Handy–Bessis bounds for a planar rotor in the potential cos φ − 25 cos 4φ

A planar rotor has H = n² + V in units of its rotational constant, with V = cos φ − 25 cos 4φ and n = −i d/dφ on functions of period 2π. Bound the lowest level, E₀.

Bounds, including derived ones, are rounded outwards (lower ones down, upper ones up). Widths come from the printed numbers.

The lowest state has no node, so cₜ = ∫ψ cos tφ dφ are the moments of a positive measure. For a test function h, (H − E)h = R with
  R = −h″ + (cos φ − 25 cos 4φ − E)h.
At E = E₀, ∫Rψ dφ = 0. Taking h = cos tφ gives
  −12.5cₜ₊₄ + 0.5cₜ₊₁ + [t² − E]cₜ + 0.5cₜ₋₁ − 12.5cₜ₋₄ = 0
With c₀ = 1, in terms of E, c₁, c₂ and c₃,
  c₄ = −0.04E + 0.04c₁
  c₅ = 0.04 + 0.08c₁ − 0.08Ec₁ + 0.04c₂ − c₃
  c₆ = 0.04c₁ − 0.68c₂ − 0.08Ec₂ + 0.04c₃
  c₇ = (−E − 624c₁ + 25c₂ + 450c₃ − 50Ec₃)/625
  c₈ = (−624 − 32E + 2E² + 34c₁ − 4Ec₁ + c₂)/625

Their Toeplitz matrix must be positive. Where that fails, some h has R > 0, which the integral above forbids at E₀. The table has the best bounds found as more moments are used, each with an exactly checked h. Diagonalization guides the search for E. The interval's width is relative to the first excitation energy, E₁ − E₀ ≈ 0.981.

moments up to | largest parity block | E₀ | width | seconds
harmonic 4 | 3 | [−26.02, 25.78] | 53 | 0.03
harmonic 6 | 4 | [−25.48, 24.71] | 51 | 0.02
harmonic 8 | 5 | [−18.28, 0.52] | 19 | 0.03
harmonic 10 | 6 | [−18.10, 0.24] | 19 | 0.03
harmonic 12 | 7 | [−13.82, −10.24] | 3.6 | 0.04
harmonic 14 | 8 | [−13.65, −11.07] | 2.6 | 0.05
harmonic 16 | 9 | [−13.06, −12.65] | 0.42 | 0.06
harmonic 20 | 11 | [−12.944, −12.925] | 0.019 | 0.09
harmonic 24 | 13 | [−12.93517, −12.93454] | 6.4×10⁻⁴ | 0.1
harmonic 28 | 15 | [−12.934865, −12.934849] | 1.6×10⁻⁵ | 0.2
harmonic 32 | 17 | [−12.93485687, −12.93485659] | 2.9×10⁻⁷ | 0.2
harmonic 40 | 21 | [−12.934856731, −12.934856730] | 1.0×10⁻⁹ | 0.3

E₀ is concave in the coefficient of cos φ in V, with slope ⟨cos φ⟩. The same method gives E₀ ≥ −12.7400521 at 0.8 and E₀ ≥ −13.12998701 at 1.2. The chords to E₀ ≤ −12.934856730 at 1 put ⟨cos φ⟩ in [−0.9757, −0.9740], and diagonalization gives −0.9750.

Let E* be the lowest level for V = cos φ − 12.5 cos 4φ. With test functions h,
  R = −h″ + (cos φ − 12.5 cos 4φ − E)h
  −6.25cₜ₊₄ + 0.5cₜ₊₁ + [t² − E]cₜ + 0.5cₜ₋₁ − 6.25cₜ₋₄ = 0
  c₄ = −0.08E + 0.08c₁
  c₅ = 0.08 + 0.16c₁ − 0.16Ec₁ + 0.08c₂ − c₃
  c₆ = 0.08c₁ − 0.36c₂ − 0.16Ec₂ + 0.08c₃
Moments up to harmonic 40 put E* in [−4.691803523, −4.691803522], and E* − E₀ in [8.243053207, 8.243053209].